Using the spin of an open shell in a 2-RDM bound: 7 electrons in 6 orbitals of nitrogen difluoride with its F1–N–F3 angle at 165°

Nitrogen difluoride (F₂N, SMILES F[N]F, with its heavy atoms numbered from the left), with its F1–N–F3 angle set to 165°. It lies in the yz plane. Bond lengths in Å: F1–N, N–F3 1.33. We keep 7 electrons in 6 localized ROHF/6-31G* orbitals of the doublet, and freeze the other 18. Filled in the mean field: 1 = σ(F1–N), 2 = σ(N–F3), 3 = p(F3). Half filled: 4 = px(N). Empty: 5 = σ*(F1–N), 6 = σ*(N–F3).

H = Σ h_pq E_pq + ½ Σ (pq|rs)(E_pq E_rs − δ_qr E_ps), where E_pq = a_p†a_q + b_p†b_q, and a and b annihilate up and down electrons. Our bounds are for this finite model, defined by these rounded integrals, with h_pq = h_qp, (pq|rs) = (qp|rs) = (rs|pq) and all others zero. Repulsion integrals under 10 were replaced by their mean field. All energies are in millihartree.
h11 = −3702, h22 = −4525, h33 = −3895, h44 = −3365, h55 = −2967, h66 = −3543, h12 = 14, h13 = −67, h15 = 348, h16 = −60, h23 = 72, h25 = −52, h26 = 162, h35 = −44, h56 = 182
(11|11) = 841, (11|22) = 373, (11|33) = 263, (11|44) = 528, (11|55) = 736, (11|66) = 444, (22|22) = 841, (22|33) = 698, (22|44) = 528, (22|55) = 444, (22|66) = 736, (33|33) = 910, (33|44) = 382, (33|55) = 319, (33|66) = 611, (44|44) = 687, (44|55) = 581, (44|66) = 581, (55|55) = 723, (55|66) = 514, (66|66) = 723
(12|12) = 10, (14|14) = 22, (15|15) = 220, (16|16) = 19, (23|23) = 47, (24|24) = 22, (25|25) = 19, (26|26) = 220, (35|35) = 19, (36|36) = 27, (45|45) = 35, (46|46) = 35, (56|56) = 31
(11|13) = −17, (11|15) = 82, (11|16) = −30, (11|25) = −32, (11|26) = 108, (11|35) = −49, (22|13) = 15, (22|15) = −108, (22|16) = 32, (22|23) = −14, (22|25) = 30, (22|26) = −82, (22|35) = 30, (33|12) = −16, (33|15) = −58, (33|16) = 24, (33|23) = −17, (33|25) = 32, (33|26) = −212, (33|35) = 83, (44|12) = 11, (44|13) = 12, (44|15) = −121, (44|23) = −13, (44|26) = 121, (44|35) = −24, (44|56) = 28, (55|16) = −17, (55|25) = −20, (55|26) = 118, (55|35) = −43, (55|56) = 18, (66|13) = 13, (66|15) = −118, (66|16) = 20, (66|23) = −15, (66|25) = 17, (66|35) = 15, (66|56) = 18
(12|15) = −22, (12|16) = 10, (12|25) = −10, (12|26) = 22, (12|56) = −12, (13|15) = −23, (14|45) = −24, (15|16) = −16, (15|26) = −43, (16|56) = −18, (23|36) = −30, (23|56) = −13, (24|46) = 24, (25|26) = −16, (25|56) = 18, (26|35) = −46

How cheaply can we narrow the window on the energy E of the lowest doublet, and how much comes from its spin alone? The variational 2-RDM (two-electron reduced density matrix) lower bound, or bootstrap, is a semidefinite program. Its unknowns are the one- and two-body moments (expectation values), and it minimizes ⟨H⟩ under conditions that the true state meets. The moments that it finds, the minimizer, need not be those of any state. They can be taken real, and averaged over spin rotations and the changes of orbitals' signs that leave H unchanged. For an open shell, averaging over rotations makes the program smaller but the bound weaker. We start with the sum rules ⟨N⟩ = 7, ⟨E_pq N⟩ = 7⟨E_pq⟩ and ⟨S²⟩ = ¾, and with ⟨O†O⟩ ≥ 0 for every O that removes two electrons (the P condition), adds two (Q) or moves one (G). Our plan from the start is to take the state with Sz = S in place of the average over rotations. In the first step we compare that with some cheap conditions, and then we set a target for the gap. At each later step we try further conditions, going on to larger ones, up to a limit, if none gains much. We shortlist them by their results, and from that list keep the cheapest that meets the target, or else the cheapest that gains at least three quarters as much as the best.

For orbital 1, say, α1 = a1†a1, β1 = b1†b1, α1′ = 1 − α1, n1 = E11, m1 = 2 − n1, q1 = n1 − 1, S1 is its spin, and z1 and s1 project on zero and single occupation. A configuration lists the number of electrons in each orbital. The upper bound comes from a trial state, here the lowest doublet eigenvector, at −17027.167. Its main configurations, with their weights rounded down, are 222100 96.1%, 022120 1.3%, 202102 1.3%, 211111 0.22%, 122110 0.22%, 212101 0.21%. Numbers are computed in floating point unless they are called proved. Proved bounds are rounded outwards. Unproved energies and gains can be off by 1 in their last digit, as we round them so that they add up. Working uses the printed numbers, an expectation value given without working uses the unrounded moments, and a 0 may be a small number rounded.

Step 1. P, Q and G give −17034.916, which leaves a gap of 7.749. We show a few of the moments, rounded, in units of 10⁻⁴. We mostly pick ones that differ a lot from the trial state's, or that a test below depends on.
moment | meaning | trial state | minimizer
n6 | electrons in σ*(N–F3) | 358 | 490
q4 | excess electrons in px(N) | 0 | −64
s4 | px(N) singly occupied | 10000 | 9934
m1q4 | holes in σ(F1–N) times excess electrons in px(N) | 0 | 105
m3q4 | holes in p(F3) times excess electrons in px(N) | 0 | 50
q4n5 | excess electrons in px(N) times electrons in σ*(F1–N) | 0 | 88
E62 | an electron from σ(N–F3) to σ*(N–F3) | 102 | 101
Against the trial state, the minimizer changes the terms of H that move no electrons by +13.52. Among the others, it saves most on moving an electron from σ(N–F3) to σ*(N–F3) (−5.40), then an electron from σ*(F1–N) to σ*(N–F3) (−3.69), then an electron from σ(F1–N) to σ*(F1–N) (−2.67).

To find the numbered tests, we scan thousands of simple inequalities and equations at the minimizer, and pick a few that it breaks, favouring short ones with a large estimated gain. For contrast, we sometimes add one that it meets.

(1) An orbital that is empty or doubly occupied acts as a spin ½ (Anderson's pseudospin), which adding a pair flips. W = ¼[(n4 − 1)(n5 − 1) + (E45² + E54²)] is a product of the pseudospins of px(N) and σ*(F1–N). It is ¼ or −¾ if neither is singly occupied, and otherwise 0. So W ≤ ¼(1 − s4).
⟨¼(1 − s4) − W⟩ = ⟨¼ + ¼ q4 − ¼ s4 − ¼ q4n5 − ½ E54²⟩ = 2500 + ¼(−64) − ¼(9934) − ¼(88) − ½(8) = −25.5, which is impossible. The trial state gives 0.

(2) X = m3 − q4, or 3 less the electrons in p(F3) and px(N), takes integer values, so X² ≥ X.
⟨X⟩ = ⟨m3 − q4⟩ = 88 − (−64) = 152
⟨X²⟩ = ⟨1 + m3 + 2 z3 − s4 − 2 m3q4⟩ = 10000 + 88 + 2(8) − 9934 − 2(50) = 70
⟨½X(X − 1)⟩ = ½(70) − ½(152) = −41, which is impossible. The trial state gives 4.4.

(3) X = α4 + β4 − α1′ takes integer values, so X(X − 1) ≥ 0.
⟨½X(X − 1)⟩ = ⟨α1′ − α1′α4 − α1′β4 + α4β4⟩ = 182 − 119 − 116 + 1 = −52, which is impossible. The trial state gives 0.

Erdahl's T1 condition is ⟨O†O + OO†⟩ ≥ 0 for any sum O of products of three annihilators. The three-body terms cancel. T2 is like T1, but for products of a creator followed by two annihilators. Braces limit O to some orbitals. Three sets in braces give the orbitals for each of O's three factors. Doublet or quartet limits O to that spin. We can ask that a few orbitals have a positive reduced density matrix, with only the electron numbers and spins that the other orbitals can complete. Its higher moments are new unknowns, shared with any other condition on those orbitals.
A condition's cost is its number of Lagrange multipliers: one for an equation or inequality, and r(r + 1)/2 for each spin block with r rows, which makes 2034 for P, Q and G. Its least eigenvalue is that of its matrix at the current minimizer, in the moments' units, with a row for each distinct product of operators. Its gain is the rise in the bound when we add it and solve again. A density matrix has a row for each allowed state. Higher moments are chosen to make the least eigenvalue as large as possible, even where kept conditions share them.
Instead of averaging over rotations, we can take the member |ψ⟩ of the multiplet with Sz = S. Its up and down moments are then separate unknowns, the sum rules say that N↑ − 4, N↓ − 3 and S₊ = Σ a_p†b_p annihilate it, and each block has one change in Sz instead of one spin.
To search for good orbitals for a type of condition, we estimate the gains of many choices, solve with up to three of the most promising, and list the best. Other candidates may just take the orbitals of a numbered test. In all we solve with 14 conditions, and list 9.
condition | cost | least eigenvalue | gain
(2) alone | 1 | – | 0.233
density matrix of {4,5} | 15 | −13 | 0.263
density matrix of {1,4} | 15 | −13 | 0.468
(3) for every choice of orbitals | 30 | – | 0.514
T1 on {2,3,4,6} | 220 | −82 | 1.503
quartet T2 on {2,4,5,6} | 300 | −41 | 1.340
T1 on {1,2,6}{1,2,6}{1,4,5,6} | 379 | −82 | 1.968
T2 on {2,5,6}†{4,6}{2,4,5} | 681 | −129 | 2.789
P, Q and G for Sz = S | 5772 | – | 5.520
Taking Sz = S gains most in this table, but we put a low cap on the others' cost. Adding all of T1 instead would gain 5.054 at a cost of 2695. As planned, we take Sz = S from now on, and the gap falls to 2.229. We set a target of 0.2.

Step 2.
moment | meaning | trial state | minimizer
m3 | holes in p(F3) | 41 | 71
α4 − β4 | spin density of px(N) | 9940 | 9908
α5 − β5 | spin density of σ*(F1–N) | 22 | 37
E42E64 | electrons from σ(N–F3) to px(N) and from px(N) to σ*(N–F3) | −677 | −787
E62E53 | electrons from σ(N–F3) to σ*(N–F3) and from p(F3) to σ*(F1–N) | 921 | 1055

The negative eigenvalues of the whole T1 matrix, over spin orbitals, add up to −468 in those units, with most weight on products of the orbitals 156 (12%), 125 (9%), 124 (7%) and 256 (6%). Those of T2 add up to −2085, led by 2†15 (4%), 6†15 (4%), 4†56 (3%) and 5†56 (3%).

(4) In a doublet, the spins of σ(N–F3) and σ*(N–F3) are correlated equally along every axis, since 3 S2z S6z − S2·S6 has spin 2, which can't couple ½ to ½.
⟨3 S2z S6z − S2·S6⟩ = ⟨−½ α2′α6 + ½ β2′α6 + ½ α2′β6 + a2†b6†b2a6 − ½ β2′β6⟩ = −½(171) + ½(161) + ½(145) + 12 − ½(173) = −7, which is impossible.

(5) This tests the amplitude for moving an electron from σ(N–F3) to σ*(N–F3) with the T2 operators u = a2†b2b6 and v = a4†b2b4, writing (u,v) for ⟨u†v + vu†⟩.
(u,u) = ⟨α2′β2β6 + α2β2′β6′⟩ = ⟨β2′ − α2′β2′ + α2′β6 − β2′β6⟩ = 183 − 151 + 145 − 173 = 4
(v,v) = ⟨β2α4′β4 + β2′α4β4′⟩ = ⟨β4 + β2′α4 − β2′β4 − α4β4⟩ = 42 + 163 − 23 − 1 = 181
(u,v) = ⟨−a4†b6†b4a2⟩ = 56
For O = 3u − v, (O,O) = 9(4) + 181 − 6(56) = −119, which is impossible. The trial state gives 41.

Spin-resolved P, Q and G count only the part of O|ψ⟩ whose spin equals its Sz = M ≥ 0. With O′ = [S₊, O] and O″ = [S₊, O′], its squared norm is ⟨O†O⟩ − ⟨O′†O′⟩/(2M + 2) + ⟨O″†O″⟩/(2(2M + 2)(2M + 3)). The quadrupole sum rules say that all two-body operators of spin 2 have zero expectation in a doublet.
We solve with 13 conditions, and list 10.
condition | cost | least eigenvalue | gain
quadrupole sum rules | 120 | – | 0.699
T2 on {2,4}†{2}{4,6} | 176 | −12 | 0.116
density matrix of {1,4,5} | 218 | – | 0.261
density matrix of {2,4,6} | 218 | – | 0.241
T1 on {1,2,5,6} | 620 | −16 | 0.543
spin-resolved Q | 786 | −3.5 | 0.069
spin-resolved P | 786 | −4.6 | 0.024
T1 on {1,2}{5,6}{1,2,3,5,6} | 1128 | −17 | 0.868
T2 on {1,4,6}†{1}{2,3,4,5} | 1488 | −12 | 0.216
spin-resolved G | 3294 | −24 | 0.741
We keep the quadrupole sum rules, and the gap falls to 1.530.

Step 3. The unit is now 10⁻⁵.
moment | meaning | trial state | minimizer
m1m2 | holes in σ(F1–N) times holes in σ(N–F3) | 181 | 663
q4n5 | excess electrons in px(N) times electrons in σ*(F1–N) | 0 | 236
α4 − β4 | spin density of px(N) | 99405 | 99223
α5 − β5 | spin density of σ*(F1–N) | 217 | 294
E62E53 | electrons from σ(N–F3) to σ*(N–F3) and from p(F3) to σ*(F1–N) | 9211 | 10046

The negative eigenvalues of T1 add up to −3453, led by 156 (11%), 124 (10%), 125 (7%) and 256 (5%). Those of T2 add up to −15015, led by 2†15 (4%), 4†56 (4%), 5†24 (4%) and 6†15 (3%).

(6) W = 3 S1·S4 − 5 S1·S6 vanishes unless σ(F1–N) has an unpaired electron. If only orbital 4 has one too, W ≥ −9/4, and if only 6 has, W ≥ −5/4. If both have, W is −½ in the quartet and −3 or 4 in the doublets. So W ≥ −3 s1.
⟨3 s1 + 3 S1·S4 − 5 S1·S6⟩ = 3(331) + 3(−169) − 5(47) = 251, so it holds. The trial state gives 478.

(7) W = ¼[(n4 − 1)(n5 − 1) − (E45² + E54²)] is a product of the pseudospins of px(N) and σ*(F1–N). It is ¼ or −¾ if neither is singly occupied, and otherwise 0. So W ≤ ¼(1 − s4).
⟨¼(1 − s4) − W⟩ = ⟨¼ α5 + ¼ β5 + ½ α4β4 − ¼ α4α5 − ¼ β4α5 − ¼ α4β5 − ¼ β4β5 + a5†b5†b4a4⟩ = ¼(2025) + ¼(1731) + ½(49) − ¼(1796) − ¼(334) − ¼(1694) − ¼(169) + (−4) ≈ −39, which is impossible. The trial state gives 0.

We solve with 13 conditions, and list 9.
condition | cost | least eigenvalue | gain
(7) alone | 1 | – | 0.022
density matrix of {2,5,6} | 218 | – | 0.263
T1 on {1}{4,5}{2,4,5,6} | 336 | −103 | 0.092
T1 on {1,3,5,6} | 620 | −102 | 0.330
spin-resolved P | 786 | −5.9 | 0.010
spin-resolved Q | 786 | −20 | 0.055
T1 on {1,2}{5,6}{1,2,3,5,6} | 1128 | −107 | 0.512
T2 on {4}†{1,2,5,6}{1,3,5,6} | 1232 | −238 | 0.247
spin-resolved G | 3294 | −80 | 0.236
We keep T1 on {1,2}{5,6}{1,2,3,5,6}, and the gap falls to 1.018.

Step 4. The unit is now 10⁻⁴.
moment | meaning | trial state | minimizer
m1m2 | holes in σ(F1–N) times holes in σ(N–F3) | 18 | 49
m1q4 | holes in σ(F1–N) times excess electrons in px(N) | 0 | 15
q4n5 | excess electrons in px(N) times electrons in σ*(F1–N) | 0 | 11
α4 − β4 | spin density of px(N) | 9940 | 9932
α5 − β5 | spin density of σ*(F1–N) | 22 | 25
Against the trial state, the minimizer changes the terms of H that move no electrons by +2.17. Among the others, it saves most on moving two electrons from σ(N–F3) and p(F3) to σ*(F1–N) and σ*(N–F3) (−0.51), then an electron from σ*(F1–N) to σ*(N–F3) (−0.42), then an electron from σ(N–F3) to σ*(N–F3) (−0.38).

The negative eigenvalues of T1 add up to −158, led by 124 (15%), 156 (9%), 144 (9%) and 244 (7%). Those of T2 add up to −757, led by 5†24 (5%), 4†56 (4%), 1†35 (4%) and 2†15 (4%).

(8) This tests the amplitude for moving an electron from σ*(F1–N) to σ*(N–F3) with the T2 operators u = a5†a4b4 and v = a6†a4b4.
(u,u) = ⟨α4β4α5′ + α4′β4′α5⟩ = ⟨α5 + α4β4 − α4α5 − β4α5⟩ = 199 + 2 − 179 − 25 = −3, which is already impossible
(v,v) = ⟨α4β4α6′ + α4′β4′α6⟩ = ⟨α6 + α4β4 − α4α6 − β4α6⟩ = 198 + 2 − 176 − 26 = −2, which is already impossible
(u,v) = ⟨a6†a5 − a6†a5α4 − a6†a5β4⟩ = −79 − (−68) − (−6) = −5
For O = u + v, (O,O) = −3 + (−2) + 2(−5) = −15, which is impossible. The trial state gives 0.

(9) X = α4 + β4 − β1′ takes integer values, so X(X − 1) ≥ 0.
⟨½X(X − 1)⟩ = ⟨β1′ − β1′α4 − β1′β4 + α4β4⟩ = 173 − 156 − 25 + 2 = −6, which is impossible. The trial state gives 0.

We solve with 19 conditions, and list 12. From a long list like this one we also drop some at random, but never the best of all.
condition | cost | least eigenvalue | gain
(9) alone | 1 | – | 0.022
T2 on {5,6}†{4}{4} | 6 | −7.8 | 0.027
density matrix of {1,4} | 26 | – | 0.024
T1 on {1,2,4} | 92 | −6.6 | 0.048
density matrix of {2,5,6} | 218 | – | 0.145
T1 on {1,3,5,6} | 620 | −5.7 | 0.067
spin-resolved Q | 786 | −1.2 | 0.032
spin-resolved P | 786 | −1.0 | 0.006
T2 on {4,5,6} | 1422 | −7.8 | 0.027
T1 on {1,2,4,5,6} | 2660 | −9.4 | 0.138
T1 on {1,2,3,5,6} | 2660 | −11 | 0.468
spin-resolved G | 3294 | −5.1 | 0.137
We keep T1 on {1,2,3,5,6}, and the gap falls to 0.550.

Step 5.
moment | meaning | trial state | minimizer
m3 | holes in p(F3) | 41 | 52
s4 | px(N) singly occupied | 10000 | 9991
α4 − β4 | spin density of px(N) | 9940 | 9929
α5 − β5 | spin density of σ*(F1–N) | 22 | 25
E65 | an electron from σ*(F1–N) to σ*(N–F3) | −133 | −143

The negative eigenvalues of T1 add up to −37, led by 144 (10%), 244 (9%), 446 (8%) and 456 (8%). Those of T2 add up to −202, led by 1†15 (5%), 2†15 (4%), 6†15 (4%) and 2†26 (4%).

T2′ extends T2 by letting each of its two squares add its own single annihilators, on any of the same orbitals, to O.
We solve with 13 conditions, and list 11.
condition | cost | least eigenvalue | gain
density matrix of {2,4,6} | 218 | – | 0.008
spin-resolved P | 786 | −0.56 | 0.005
spin-resolved Q | 786 | −0.42 | 0.010
T1 on {1,2,4,5,6} | 2660 | −3.4 | 0.038
T2 on {1,2,4,5,6}†{1,4}{4,5} | 2790 | −0.69 | 0.004
spin-resolved G | 3294 | −1.9 | 0.055
T2 on {1,2,5,6} | 8432 | −2.0 | 0.030
all of T1 | 8610 | −4.9 | 0.083
T2′ on {1,2,4,6}†{1,2,4,5}{1,4,5,6} | 21946 | −4.4 | 0.064
T2′ on {1,2,3,5,6} | 36960 | −6.8 | 0.487
T2′ on {1,2,3,4,5,6}†{1,2,4,5,6}{1,2,4,5,6} | 53166 | −10 | 0.407
We keep T2′ on {1,2,3,5,6}, and the gap falls to 0.063.

That meets the target. All three spin-resolved conditions and the quadrupole sum rules, in place of our additions, would leave 1.267. Leaving out each addition in turn would lose 0.070, 0.000, 0.002 and 0.487. So T1 on {1,2,3,5,6}, the costliest that the target can spare, could now be dropped, which would save 2660 and leave a gap of 0.065. For comparison, P, Q and G for Sz = S would leave 0.591 with all of T1 at a cost of 8610, or 0.012 with all of T2′ at a cost of 109632.

For the conditions that we kept, the Lagrange multipliers write H as a constant plus terms with nonnegative expectation values (a sum-of-squares certificate, too long to print). Rounding them and the trial state, checking in exact arithmetic and rounding the result outwards proves −17027.230 ≤ E ≤ −17027.166.
Evaluating the certificate in the trial state shows where the remaining gap is, rounded so as to add up: 0.002 in P, 0.009 in Q, 0.008 in G, 0.002 in T1 on {1,2,3,5,6} and 0.042 in T2′ on {1,2,3,5,6}. The other conditions have under 0.001 each.